Barta's bound for the XY model on a 10-site fragment of the face-centred cubic lattice

For 10 spins 1/2, H = Σ (−SᵢˣSⱼˣ − SᵢʸSⱼʸ) over 15 bonds: 1–3, 1–4, 2–7, 2–8, 3–4, 3–5, 3–9, 4–6, 4–9, 5–6, 5–7, 6–8, 7–8, 7–10, 8–10. Bound the lowest energy E with total Sᶻ = 0, and the step from E to the lowest energy with Sᶻ = 1.

Bounds are rounded outwards (lower ones down, upper ones up) unless marked “about”, and the stars' minima are rounded down. Errors and the step's range come from the printed bounds.

Every exchange element is −1/2, though the graph has odd loops, so E ≥ min Hψ/ψ for any ψ > 0 on the 252 configurations with 5 spins down. If a counts antiparallel bonds, ψ = 1 has Hψ/ψ = −0.5a. As a is at most 11 and averages 15×2×5×5/(10×9) = 25/3, −5.5 ≤ E ≤ −4.166.

Take ψ = tᵃ with t = 1.15. Exchanging an antiparallel bond's spins adds −½t^(the change in a) to the diagonal energy. The worst configuration at each a:
a | configurations | down spins of the worst | Hψ/ψ
11 | 36 | {1,5,7,8,9} | −½(5 + 2t⁻¹ + 4t⁻²) ≥ −4.882
10 | 16 | {1,5,6,7,9} | −½(2t + 3 + t⁻¹ + 4t⁻²) ≥ −4.598
9 | 56 | {2,3,4,5,7} | −½(4t² + 2 + t⁻¹ + 2t⁻²) ≥ −4.836
8 | 80 | {2…6} | −½(2t³ + 6) ≥ −4.521
7 | 44 | {1,2,3,5,7} | −½(t⁴ + 6t²) ≥ −4.843
6 | 8 | {1,3,5,6,9} | −½(t⁵ + t³ + 1 + 2t⁻² + t⁻³) ≥ −3.352
4 | 8 | {1,3,4,5,6} | −½(2t⁵ + 2t²) ≥ −3.334
3 | 4 | {1,3,4,5,9} | −½(2t³ + 1) ≥ −2.021
So E ≥ −4.882. Raising t worsens the row a = 7, and lowering it a = 11. Numerically, those values of a hold 6.5% and 36% of the true state's weight.

For comparison, a star of d bonds with Sᶻ = m has its lowest level at −Δ/4 − ½√((d+1)²/4 + (Δ² − 1)m²) if |m| ≤ (d − 1)/2, where Δ = 0 is the zz coupling. Its polarized states, at Δd/4, lie higher. H is half the sum of the stars of 2, 3 and 4 bonds around every site, with the minima −½√(1.5² − 1×0.5²), −4/4 and −½√(2.5² − 1×0.5²), so E ≥ ½(−4×0.708 − 2×1 − 4×1.225) = −4.866.

The eigenvector certifies −4.49540 ≤ E ≤ −4.49539. Barta's and Rayleigh's bounds, each optimized, with parameters counted after symmetry and errors relative to that upper end:
  tᵃ (1 parameter): −4.872 (8.4%) and −4.408 (1.9%)
  a factor per bond (4 parameters): −4.700 (4.6%) and −4.434 (1.4%)
  + pairs at distance 2 (7 parameters): −4.557 (1.4%) and −4.4933 (0.046%)
  + all pairs (8 parameters): −4.550 (1.2%) and −4.4933 (0.046%)
Rayleigh's best t is about 1.192, and at its unrounded value Barta's bound is about −5.3.

With 4 spins down, such functions give [−4.365, −4.3022]. So by them alone the step lies between −4.365 + 4.4933 = 0.1283 and −4.3022 + 4.55 = 0.2478. That sector's eigenvector certifies [−4.30466, −4.30465], and the two eigenvectors narrow the difference to [0.19073, 0.19075].